The bottom of a frustrated band on an infinite decorated chain of three sites per cell

The operator cᵢ† puts a particle on site i. H is the sum of h over all shifts of the site numbers by multiples of 3. Enclose the lowest one-particle energy E₀ for
  (a) h = (c₁†c₂ − 2c₂†c₃ − 2c₂†c₅ + c₂†c₆ + c₃†c₆ + h.c.) − c₁†c₁
  (b) h = (c₁†c₂ + c₂†c₃ + c₂†c₅ + 2c₂†c₆ + c₃†c₆ + h.c.)
  (c) h = (c₁†c₂ + 2c₂†c₃ + c₂†c₅ − 2c₂†c₆ − 2c₃†c₆ + h.c.) − c₁†c₁ − c₂†c₂
  (d) h = (c₁†c₂ − 2c₂†c₃ − 2c₂†c₅ + c₂†c₆ − 2c₃†c₆ + h.c.) + c₁†c₁ + c₂†c₂

Bounds are rounded outwards (lower ones down, upper ones up). Percentages come from the rounded numbers as printed.

(a) For amplitudes that gain a phase z = exp(ik) per cell, H becomes
  [−1, 1, 0]
  [1, −2z − 2z⁻¹, −2 + z]
  [0, −2 + z⁻¹, z + z⁻¹]
Making every hopping negative can only lower E₀, as replacing ψ by |ψ| shows. The least ratio Hψ/ψ of any positive ψ is then a lower bound (Barta). With all hoppings negative and z = 1, (2, 7, 5) goes to (−9, −45, −31), so E₀ ≥ −45/7 ≥ −6.43.

With the true signs, and x = cos k in [−1, 1], the leading minors of H + 4.5 are
  3.5
  −14x + 14.75 ≥ 0.75, least at x = 1
  −28x² − 19.5x + 48.875 ≥ 1.375, least at x = 1
The last is never negative and the others are positive, so by Sylvester's criterion E₀ ≥ −4.5. But det(H + 4.4) = −27.2x² − 18.32x + 44.424 is −1.096 at x = 1, so a level lies below −4.4.

Hence −4.5 ≤ E₀ ≤ −4.4, a gap of 2.5% of the upper bound's depth below the spectrum's mean (at −1/3). Numerically (uncertified) E₀ ≈ −4.4454, so the lower bound has 55% of the slack.

(b) Now H(z) is
  [0, 1, 0]
  [1, z + z⁻¹, 1 + 2z]
  [0, 1 + 2z⁻¹, z + z⁻¹]
With all hoppings negative and z = 1, (1, 5, 5) goes to (−5, −26, −25), so E₀ ≥ −26/5 = −5.2.

With the true signs, the leading minors of H + 3.2 are
  3.2
  6.4x + 9.24 ≥ 2.84, least at x = −1
  12.8x² + 26.16x + 13.568 ≥ 0.208, least at x = −1
So E₀ ≥ −3.2. But det(H + 3.1) = 12.4x² + 24.04x + 11.191 is −0.449 at x = −1, so a level lies below −3.1.

Hence −3.2 ≤ E₀ ≤ −3.1, a gap of 3.2% of the upper bound's depth below the spectrum's mean (at 0). Numerically E₀ ≈ −3.1701, so the upper bound has 70% of the slack.

(c) Now H(z) is
  [−1, 1, 0]
  [1, −1 + z + z⁻¹, 2 − 2z]
  [0, 2 − 2z⁻¹, −2z − 2z⁻¹]
With all hoppings negative and z = 1, (2, 8, 9) goes to (−10, −62, −68), so E₀ ≥ −31/4 = −7.75.

With the true signs, the leading minors of H + 5.1 are
  4.1
  8.2x + 15.81 ≥ 7.61, least at x = −1
  −32.8x² + 11.38x + 47.831 ≥ 3.651, least at x = −1
So E₀ ≥ −5.1. But det(H + 5) = −32x² + 12x + 43 is −1 at x = −1, so a level lies below −5.

Hence −5.1 ≤ E₀ ≤ −5, a gap of 2.3% of the upper bound's depth below the spectrum's mean (at −2/3). Numerically E₀ ≈ −5.0221, so the lower bound has 78% of the slack.

(d) Now H(z) is
  [1, 1, 0]
  [1, 1 − 2z − 2z⁻¹, −2 + z]
  [0, −2 + z⁻¹, −2z − 2z⁻¹]
With all hoppings negative and z = 1, (1, 7, 8) goes to (−6, −46, −53), so E₀ ≥ −53/8 ≥ −6.63.

With the true signs, the leading minors of H + 4.7 are
  5.7
  −22.8x + 31.49 ≥ 8.69, least at x = 1
  91.2x² − 210.32x + 119.503 ≥ 0.383, least at x = 1
So E₀ ≥ −4.7. But det(H + 4.6) = 89.6x² − 202.08x + 111.656 is −0.824 at x = 1, so a level lies below −4.6.

Hence −4.7 ≤ E₀ ≤ −4.6, a gap of 1.9% of the upper bound's depth below the spectrum's mean (at 2/3). Numerically E₀ ≈ −4.6697, so the upper bound has 70% of the slack.